Two-electron density-matrix bounds for BeGeH₂ with Be–Ge at 4.1 Å, (4e, 6o)

The model geometry is Cs, with these bond lengths in Å: Be–Ge 2.04; each Ge–H 1.76. Angles: H1–Ge–H2 72°, H1–Ge–Be 47°. From there Be–Ge is set to 4.1 Å, the pieces moving rigidly. H is the Coulomb Hamiltonian of 4 electrons in the 6 natural orbitals of a ¹A′ CASSCF/def2-SVP solution, with 17 inner orbitals (12 a′, 5 a″) kept full. This finite model is defined by its integrals in double precision, and its lower bounds say nothing about the continuum.

Orbitals (Cs labels; main atomic weights; outer means beyond the valence shells):
1 (a′): on Ge; Ge 4s 64%, Ge 4p 32%
2 (a′): Be 2s
3 (a′): Be 2p
4 (a′): Ge 4p
5 (a″): σ*(Ge–H); Ge 4p 48%, H 1s 28%, non-valence 24%
6 (a′): partly outer

The determinant Φ with occupations |220000⟩ lies at −2090.7393 hartree. E is H's lowest singlet eigenvalue, in millihartree (mEh) from there, and −E will be called the correlation energy. How closely does each positivity condition bound E, and what does it forbid?

Energy bounds are rounded outwards (lower ones down, upper ones up). The gaps and percentages that follow come from the printed numbers, and are rounded down where marked ≥.

⟨H⟩ is linear in the one- and two-electron density matrices (the moments), so its minimum under conditions that every state obeys is a lower bound, here certified in interval arithmetic. The minimizing moments are called the optimum. With annihilators a, occupations n = a†a and their total N, ⟨B†B⟩ ≥ 0 for any linear combination B of monomials aa (D), a†a† (Q) or a†a (G). For aaa (T1) or a†aa (T2), the three-electron terms cancel in ⟨B†B + BB†⟩ ≥ 0. The moments are spin-invariant, and obey the sum rules ⟨X(N − 4)⟩ = ⟨XS_z⟩ = 0 for X = 1 or a†a. So the 4 electrons form 3 singlet and 3 triplet pairs, and the 8 holes 10 and 18. The 237 distinct moments fill blocks of these sizes.
operators | A′ | A″
D, Q, spin 0 | 16 | 5
D, Q, spin 1 | 10 | 5
G, spin 0 | 26 | 10
G, spin 1 | 26 | 10
T1, spin 1/2 | 45 | 25
T1, spin 3/2 | 10 | 10
T2, spin 1/2 | 140 | 76
T2, spin 3/2 | 55 | 35

H couples Φ by V = 73 mEh to a function with occupations |202000⟩ that lies Δ = 292 above it, so those two alone reach about Δ/2 − √(V² + Δ²/4) = −17. Full CI (65 ¹A′ functions) gives a state Ψ with the leading weights |220000⟩ 0.909, |202000⟩ 0.052, |020200⟩ 0.023, |020020⟩ 0.0079, |020002⟩ 0.0037, |002200⟩ 0.0014 and occupations 1.923, 1.890, 0.110, 0.052, 0.017, 0.008. Ψ proves E ≤ −46.5659 and is numerically exact, so a lower bound's gap to that is its own slack. Among cheaper upper bounds, CISD (31 functions) gives −44.5 and CISDT (53 functions) gives −44.5.

In the ladder, Pauli caps each spin orbital at one electron. An eigenvalue is the least value of a condition's mean square over B with coefficients of norm 1, and the last column has those below −10⁻⁵ of the next two conditions, at each optimum.
conditions | E ≥ | gap | gap over −E | seconds | eigenvalues
D | −561 | 514.4341 | 1105% | 0.02 | Q −1.0, G −2.0
D+Pauli | −561 | 514.4341 | 1105% | 0.02 | Q −1.0, G −2.0
DQ | −178.7 | 132.1341 | 284% | 0.03 | G −1.0, T1 −0.50
DG | −46.7551 | 0.1892 | 0.41% | 0.04 | Q −0.021, T1 −0.025
DQG | −46.6854 | 0.1195 | 0.26% | 0.05 | T1 −0.0069, T2 −0.013
DQG+T1 | −46.6167 | 0.0508 | 0.11% | 0.09 | T2 −0.0045
DQG+T2 | −46.5663 | 0.0004 | 0.00086% | 0.5 | –
DQG+T1+T2 | −46.5663 | 0.0004 | 0.00086% | 0.5 | –

The D+Pauli optimum violates Q, for example on orbital 2 [Be 2s]. For B = a†₂↑a†₂↓, B†B = (1−n₂↑)(1−n₂↓) = 1 − n₂↑ − n₂↓ + n₂↑n₂↓ has the mean 0.054 in Ψ, but −0.916 in that optimum. In all, Q closes 74% of the D+Pauli gap. Imposing this inequality alone gives E ≥ −453, or 28% of the gain from Q.

The DQ optimum violates G, for example on orbitals 2 [Be 2s] and 4 [Ge 4p]. For B = a†₂↑a₄↓, B†B = (1−n₂↑)n₄↓ = n₄↓ − n₂↑n₄↓ has the mean 0.002 in Ψ, but −0.449 in that optimum. In all, G closes 99.9% of the DQ gap. Imposing this inequality alone gains next to nothing. All of G on these 2 orbitals gains next to nothing.

The DG optimum violates Q, for example on orbitals 1 [on Ge], 2 [Be 2s] and 3 [Be 2p]. Take B₁ = a†₃↑a†₃↓, B₂ = a†₂↑a†₂↓ and B₃ = a†₁↑a†₁↓.
rounded mean of | Ψ | DG
B₁†B₁ = (1−n₃↑)(1−n₃↓) = 1 − n₃↑ − n₃↓ + n₃↑n₃↓ | 0.945 | 0.945
B₂†B₂ = (1−n₂↑)(1−n₂↓) = 1 − n₂↑ − n₂↓ + n₂↑n₂↓ | 0.054 | 0.053
B₃†B₃ = (1−n₁↑)(1−n₁↓) = 1 − n₁↑ − n₁↓ + n₁↑n₁↓ | 0.037 | 0.035
B₁†B₂ = a₃↓a₃↑a†₂↑a†₂↓ = a†₂↑a†₂↓a₃↓a₃↑ | −0.226 | −0.226
B₁†B₃ = a₃↓a₃↑a†₁↑a†₁↓ = a†₁↑a†₁↓a₃↓a₃↑ | −0.002 | 0.003
B₂†B₃ = a₂↓a₂↑a†₁↑a†₁↓ = a†₁↑a†₁↓a₂↓a₂↑ | 0.001 | −0.020
For B = B₁ + 4B₂ + 2B₃, the last column gives ⟨B†B⟩ = 0.945 + 16×0.053 + 4×0.035 − 8×0.226 + 4×0.003 − 16×0.020 = −0.183, against 0.157 in Ψ. In all, Q closes 37% of the DG gap. Imposing this 3×3 block alone gives E ≥ −46.7482, or 9.9% of the gain from Q. All of Q on these 3 orbitals gives E ≥ −46.7118, or 62% of that gain.

The DQG optimum violates T1, for example on orbitals 2 [Be 2s], 3 [Be 2p] and 5 [σ*(Ge–H)]. Take B₁ = a₅↑a₃↓a₃↑ and B₂ = a₅↑a₂↓a₂↑ (braces are anticommutators).
rounded mean of | Ψ | DQG
{B₁†, B₁} = n₃↑n₃↓n₅↑ + (1−n₃↑)(1−n₃↓)(1−n₅↑) = 1 − n₃↑ − n₃↓ − n₅↑ + n₃↑n₃↓ + n₃↑n₅↑ + n₃↓n₅↑ | 0.937 | 0.951
{B₂†, B₂} = n₂↑n₂↓n₅↑ + (1−n₂↑)(1−n₂↓)(1−n₅↑) | 0.062 | 0.047
{B₁†, B₂} = [n₅↑ + (1−n₅↑)]a†₃↑a†₃↓a₂↓a₂↑ = a†₃↑a†₃↓a₂↓a₂↑ | −0.226 | −0.226
In the last column the cross term's size exceeds the Cauchy–Schwarz limit √(0.951×0.047) = 0.211. For B = B₁ + 4B₂, ⟨B†B + BB†⟩ = 0.951 + 16×0.047 − 8×0.226 = −0.105, against 0.121 in Ψ. In all, T1 closes 57% of the DQG gap. Imposing this 2×2 block alone gives E ≥ −46.6805, or 7.1% of the gain from T1. All of T1 on these 3 orbitals gives E ≥ −46.6804, or 7.3% of that gain.

The DQG optimum violates T2, for example on orbitals 2 [Be 2s], 3 [Be 2p] and 5 [σ*(Ge–H)]. Take B₁ = a†₂↓a₅↑a₃↑ and B₂ = a†₃↓a₅↑a₂↑.
rounded mean of | Ψ | DQG
{B₁†, B₁} = (1−n₂↓)n₃↑n₅↑ + n₂↓(1−n₃↑)(1−n₅↑) = n₂↓ − n₂↓n₃↑ − n₂↓n₅↑ + n₃↑n₅↑ | 0.937 | 0.951
{B₂†, B₂} = n₂↑(1−n₃↓)n₅↑ + (1−n₂↑)n₃↓(1−n₅↑) | 0.062 | 0.047
{B₁†, B₂} = −[n₅↑ + (1−n₅↑)]a†₃↑a†₃↓a₂↓a₂↑ = −a†₃↑a†₃↓a₂↓a₂↑ | 0.226 | 0.226
In the last column the cross term's size exceeds the Cauchy–Schwarz limit √(0.951×0.047) = 0.211. For B = B₁ − 4B₂, ⟨B†B + BB†⟩ = 0.951 + 16×0.047 − 8×0.226 = −0.105, against 0.121 in Ψ. In all, T2 closes 99.7% of the DQG gap. Imposing this 2×2 block alone gives E ≥ −46.6813, or 3.4% of the gain from T2. All of T2 on these 3 orbitals gives E ≥ −46.6787, or 5.6% of that gain.

The DQG+T1 optimum violates T2, for example on orbitals 3 [Be 2p], 4 [Ge 4p] and 5 [σ*(Ge–H)]. Take B₁ = a†₄↓a₅↑a₃↑ and B₂ = a†₅↓a₄↑a₃↑.
rounded mean of | Ψ | DQG+T1
{B₁†, B₁} = n₃↑(1−n₄↓)n₅↑ + (1−n₃↑)n₄↓(1−n₅↑) = n₄↓ − n₃↑n₄↓ + n₃↑n₅↑ − n₄↓n₅↑ | 0.0247 | 0.0289
{B₂†, B₂} = n₃↑n₄↑(1−n₅↓) + (1−n₃↑)(1−n₄↑)n₅↓ | 0.0096 | 0.0053
{B₁†, B₂} = −[n₃↑ + (1−n₃↑)]a†₅↑a†₅↓a₄↓a₄↑ = −a†₅↑a†₅↓a₄↓a₄↑ | −0.0149 | −0.0149
In the last column the cross term's size exceeds the Cauchy–Schwarz limit √(0.0289×0.0053) = 0.0124. For B = B₁ + 2B₂, ⟨B†B + BB†⟩ = 0.0289 + 4×0.0053 − 4×0.0149 = −0.0095, against 0.0035 in Ψ. In all, T2 closes 99.2% of the DQG+T1 gap. Imposing this 2×2 block alone gives E ≥ −46.6117, or 9.9% of the gain from T2. All of T2 on these 3 orbitals gives E ≥ −46.6061, or 21% of that gain.

The optima's moments, here and above, are uncertified. In this selection, n with no arrow counts both spins.
rounded mean of | Ψ | DQG+T1+T2 | DQG+T1 | DQG | DQ
n₁ | 1.923 | 1.923 | 1.923 | 1.924 | 0.977
n₂ | 1.890 | 1.890 | 1.889 | 1.888 | 1.000
n₃ | 0.110 | 0.110 | 0.110 | 0.110 | 1.000
n₄ | 0.052 | 0.052 | 0.052 | 0.052 | 1.000
n₅ | 0.017 | 0.017 | 0.017 | 0.018 | 0.000
n₆ | 0.008 | 0.008 | 0.008 | 0.008 | 0.024
a†₃↑a†₃↓a₂↓a₂↑ | −0.226 | −0.226 | −0.226 | −0.226 | −0.001
a†₄↑a†₄↓a₁↓a₁↑ | −0.154 | −0.154 | −0.155 | −0.155 | −0.001
a†₅↑a†₅↓a₁↓a₁↑ | −0.090 | −0.090 | −0.090 | −0.091 | 0.000

So −46.5663 ≤ E ≤ −46.5659. CISD provably holds at least 44.5/46.6854 ≥ 95.3% of the correlation energy by DQG, and 44.5/46.5663 ≥ 95.5% by DQG+T1+T2.